Free energy of a spin-1 Heisenberg cluster of six sites

Quantum spins a, b, c, d, e, f of size 1 have H = ΣJ S·S′ = −a·c + a·e + a·f + b·e + b·f + c·e + c·f + d·e + d·f. With ħ and Boltzmann's constant 1, bound F = −T ln Z at T = 2.

Bounds are rounded outwards (lower ones down, upper ones up), and the gaps between them come from the printed numbers.

There are 3⁶ = 729 states. With X = S(S + 1) = 2, the means mₙ of Hⁿ over them are m₁ = 0, m₂ = ΣJ²XX′/3 = (2² + 8×2²)/3 = 12 and, with two triangles, ace and acf, m₃ = (2/3)ΣΠ(JX) − ΣJ³XX′/6 = (2/3)(−2×8) − 28/6 = −46/3. Exact integer traces give the next ones as 1384/3, −46630/27, 779944/27, −4994374/27.

Adding angular momenta, −a·c ≥ −1, e·(a + b + c + d) ≥ −5 and f·(a + b + c + d) ≥ −5, so H ≥ −11. Likewise −a·c ≤ 2, e·(a + b + c + d) ≤ 4 and f·(a + b + c + d) ≤ 4, so H ≤ 10.

Z/729 is the mean over the spectrum of φ(x) = exp(−(1/2)x), whose derivatives alternate in sign. A Gauss, Radau or Lobatto rule replaces the spectrum by a few weighted nodes with the same first K moments. It fixes none, one or both of those two ends as nodes, and the others are the roots of an orthogonal polynomial. By Hermite's remainder it overestimates Z if it has a node at −11, and otherwise underestimates it.
K = 2: Radau gives (12/133) φ(−11) + (121/133) φ(12/11) ≈ 22.077 + 0.527, so F ≥ −19.420.
   Radau gives (25/28) φ(−6/5) + (3/28) φ(10) ≈ 1.6269 + 0.0007, so F ≤ −14.157.
K = 3: Lobatto gives 0.05326 φ(−11) + 0.8912 φ(5/147) + 0.05555 φ(10) ≈ 13.03 + 0.88 + 0.0004, so F ≥ −18.449.
   Gauss, from the roots of 18x² + 23x − 216, gives 0.409314 φ(−4.16141) + 0.5907 φ(2.884) ≈ 3.2787 + 0.1397, so F ≤ −15.641.
K = 4: Radau, from the roots of 5127x² − 8187x − 45446, gives 0.024178 φ(−11) + 0.5711 φ(−2.284) + 0.4047 φ(3.881) ≈ 5.916 + 1.789 + 0.058, so F ≥ −17.283.
   Radau, from the roots of 2721x² + 10176x − 24613, gives 0.263066 φ(−5.4114) + 0.713916 φ(1.6716) + 0.0230181 φ(10) ≈ 3.937 + 0.310 + 0.0002, so F ≤ −16.075.
K = 5: Lobatto, from the roots of 433557x² + 223599x − 3874226, gives 0.017807 φ(−11) + 0.43095 φ(−3.2583) + 0.5391 φ(2.743) + 0.01215 φ(10) ≈ 4.357 + 2.198 + 0.137 + 8×10⁻⁵, so F ≥ −16.986.
   Gauss, from the roots of x³ + 3.2026x² − 34.352x − 23.098, gives 0.10691 φ(−7.4152) + 0.6446 φ(−0.6417) + 0.2485 φ(4.854) ≈ 4.357 + 0.888 + 0.022, so F ≤ −16.506.
K = 6: Radau, from the roots of x³ − 1.056x² − 27.55x + 14.65, gives 0.011704 φ(−11) + 0.21664 φ(−5.017) + 0.6104 φ(0.5264) + 0.16124 φ(5.547) ≈ 2.864 + 2.662 + 0.469 + 0.010, so F ≥ −16.769.
   Radau, from the roots of x³ + 5.9931x² − 23.916x − 48.340, gives 0.071265 φ(−8.192) + 0.55373 φ(−1.567) + 0.36872 φ(3.766) + 0.0062847 φ(10) ≈ 4.283 + 1.212 + 0.056 + 4×10⁻⁵, so F ≤ −16.611.

Twenty traces took 0.3 s. Gaps are relative to −T ln 729 − F, which is 3.53 at the last row's midpoint, and K = 11 is skipped.
K | F ≥ | F ≤ | gap
6 | −16.769 | −16.611 | 4.5%
7 | −16.735 | −16.690 | 1.3%
8 | −16.716 | −16.703 | 0.37%
9 | −16.7132 | −16.7108 | 0.068%
10 | −16.71222 | −16.71169 | 0.015%
12 | −16.712101 | −16.712085 | 0.00045%
13 | −16.7120986 | −16.7120969 | 4.8×10⁻⁵%
For the lower bound at K = 6, the bond-by-bond floor −17 gives −17.174.

The susceptibility has χT = tr M²e^(−H/T)/Z, with M = ΣSᶻ. The same rules bound that trace, on the spectrum weighted by M², and it is divided by the opposite bound on Z. The mean of M² over all states is ΣX/3 = 4, that of M²H is (2/9)ΣJXX′ = 56/9, and higher powers of H give 524/9, 4280/27, 167788/81, 37096/9. With K = 12:
T | F ≥ | F ≤ | χT ≥ | χT ≤
8 | −53.526 | −53.525 | 3.302 | 3.303
4 | −28.035 | −28.034 | 2.763 | 2.764
2 | −16.713 | −16.712 | 2.140 | 2.141
1 | −12.900 | −12.896 | 1.91 | 1.93
1/2 | −11.83 | −11.78 | 1.80 | 2.15